Weighted clusters for the SU(4) Heisenberg model on the pendant-spin lonsdaleite lattice, J = (1, 1, 1)

SU(4) spins, each with four colours, sit on the infinite lonsdaleite lattice with one extra site hanging from every site. Its 3D cell has eight sites (A1 to A4, B1 to B4), and A2(−1,0,0) is A2 shifted by (−1,0,0) cells. Each cell's twelve bonds form three symmetry classes:
class 1, J₁ = 1: A1–A2, A1–A2(−1,0,0), A1–A2(0,1,0), A3–A4, A3–A4(−1,0,0), A3–A4(0,1,0) (making sheets)
class 2, J₂ = 1: A1–A3, A2–A4(0,0,−1) (making dimers)
class 3, J₃ = 1: A1–B1, A2–B3, A3–B4, A4–B2 (to the pendant sites, making dimers)
H = Σ J Pᵢⱼ counts each bond once. Pᵢⱼ swaps two sites' colours. Bound the ground-state energy per site, e.

Bounds are rounded outwards (lower ones down, upper ones up), and a tiny safety margin can shift even round values. Unless stated otherwise, gaps and percentages come from the printed numbers.

Let p₁, p₂, p₃ be the means of ⟨P⟩ over each class. Then e = 0.75 p₁ + 0.25 p₂ + 0.5 p₃. The contents of Young diagrams with at most four rows show p₃ ≥ −1 on a bond and 3p₁ + p₂ + p₃ ≥ −3 on a five-arm star (A1, A2, A3, B1, A2(−1,0,0), A2(0,1,0)). Multiplying by 0.25 and 0.25 and summing gives e ≥ −1.0000.

Any state bounds e from above. These repeat a unit along the given cell vectors, perhaps with commuting or disjoint gates on top, so that interval arithmetic can evaluate them on the infinite lattice.
optimized unit | repeated by | e ≤
eight unentangled spins | (1,0,0) (0,1,0) (0,0,1) | 10⁻⁶
two 8-site clusters | (1,2,0) (1,0,0) (0,0,1) | −0.5961
two 8-site clusters joined by four 2-site gates | (1,2,0) (1,0,0) (0,0,1) | −0.6294

For Anderson's cluster bound, spread one cell's total couplings, 6 for p₁, 2 for p₂ and 4 for p₃, over the matching terms in a cluster, to make an operator W. Averaged over its symmetry copies, ⟨W⟩ = 8e in the ground state, so e ≥ λ/8 for its lowest eigenvalue λ. The weights can be tuned, and other terms added with weights that cancel over equivalent places, since neither changes that average. These are four of 26 clusters tried with tuned weights, each the best trade-off of bound and simplicity in its size range, except III, picked as a weaker contrast:
I, A1 with its five neighbours: A1, A3, B1, A2, A2(−1,0,0), A2(0,1,0)
II, A1 with its five neighbours and two further sites: A1, A2, A3, A2(−1,0,0), A2(0,1,0), B1, B3, B4
III, a class-1 bond with four of its eight neighbours and two further sites: A1, A2, B1, B3, A3, A4(0,0,−1), B4, B2(0,0,−1)
IV, A1 with its five neighbours and four further sites: A1, A3, B1, B4, A2, A2(−1,0,0), A2(0,1,0), B3, B3(−1,0,0), B3(0,1,0)

The table has certified lower bounds on e, with the number of free weights in brackets. The gap is from a row's best bound to the best trial state's energy, relative to 1.0044, that state's depth below the infinite-temperature energy 0.375.
cluster | sites | bonds by class | equal weights | tuned weights | added pair terms | added three-site terms | gap | seconds
I | 6 | 3+1+1 | −1.0001 | none free | none free | none free | 37% | 0.1
II | 8 | 3+1+3 | −1.0015 | −0.9325 (3) | −0.8845 (9) | −0.8732 (23) | 24% | 1
III | 8 | 1+2+4 | −1.2373 | −1.2280 (1) | −1.2271 (2) | −1.2254 (4) | 59% | 0.5
IV | 10 | 3+1+5 | −0.9388 | −0.9018 (2) | −0.8625 (4) | not run | 23% | 3
On IV, tuned weights close 12% of the gap from −0.9388 and added pair terms 13%. The 6 sites of I beat the 8 of III by 0.2253.

Number the sites of IV from 1 to 10. Each row's terms share its weight evenly.
for | terms | equal weight | mean in a ground state of that W | tuned weight
p₁ | 1–5, 1–6, 1–7 | 6 | −0.618 | 6
p₂ | 1–2 | 2 | −0.618 | 2
p₃ | 1–3 | 0.8 | −0.092 | 1.38
p₃ | 2–4 | 0.8 | −0.778 | 0.65
p₃ | 5–8, 6–9, 7–10 | 2.4 | −0.778 | 1.97
Equal weights let p₃ be −0.778 on 2–4 but −0.092 on the equivalent 1–3. Tuning gives these two terms the weights 0.65 and 1.4, and both means become −0.798 in a mixture of the tuned W's lowest states. For the Young diagrams [4,4,1,1], [4,3,2,1], [5,2,2,1], [5,3,1,1], [3,3,3,1], W's lowest levels are −7.2145, −7.2135, −7.1968, −7.1611, −7.1560, and no other sector goes below the least of them. With these rounded weights, interval Cholesky factorization proves W ≥ −7.2146, so e ≥ −0.9019. The table's −0.9018 comes from a separate certificate, with the weights tuned to seven decimals.

That optimum still tells apart operators that the lattice makes equivalent. Added terms equalize the sets (a) and (b) in turn.
set | added terms | mean just before its turn | weight
(a) | P on 1–8, 1–9, 1–10 | 0.154 | 0.81
(a) | P on 3–5, 3–6, 3–7 | −0.318 | −0.81
(b) | P on 1–4 | 0.227 | 0.27
(b) | P on 2–3 | −0.981 | −0.27
The five earlier weights are now 6, 2, 3.02, 0.25, 0.73. With this rounding, W ≥ −6.9013, so e ≥ −0.8627, a gain of 0.0392. With unrounded weights, the two steps bring 48% and 52% of the gain. The table's −0.8625 comes from a separate certificate, with the weights tuned to seven decimals.

The best lower bound is the table's entry for IV with added pair terms, whose certificate isn't printed. So −0.8625 ≤ e ≤ −0.6294, which is 0.6294 to 0.8625 below the unentangled state's 0.
uncertified mean | optimum of cluster IV | best trial state | difference × coefficient in e
p₁ | −0.5732 | −0.1850 | 0.2912
p₂ | −0.5733 | −0.0559 | 0.1294
p₃ | −0.5784 | −0.9536 | −0.1876
The last column adds up to 0.2330, which differs from cluster IV's gap of 0.2331 owing to rounding.

Retuning cluster II, without added terms, at other values of J₃ gives these bounds, beside its uncertified means:
J₃ | e ≥ | p₁ | p₂ | p₃
0.25 | −0.7374 | −0.74 | −0.73 | 0.00
0.5 | −0.7501 | −0.69 | −0.66 | −0.26
0.75 | −0.8269 | −0.57 | −0.41 | −0.79
1.25 | −1.0462 | −0.53 | −0.29 | −0.93
1.5 | −1.1633 | −0.52 | −0.27 | −0.95
2 | −1.4023 | −0.51 | −0.23 | −0.96
Used as a trial state at another J₃, the original ground state has energy e + (0.5 p₃)(J₃ − 1), which can't be below that row's bound. Since e ≤ −0.6294, J₃ = 0.25 gives p₃ ≤ (−0.7374 + 0.6294)/(−0.375) ≤ 0.288.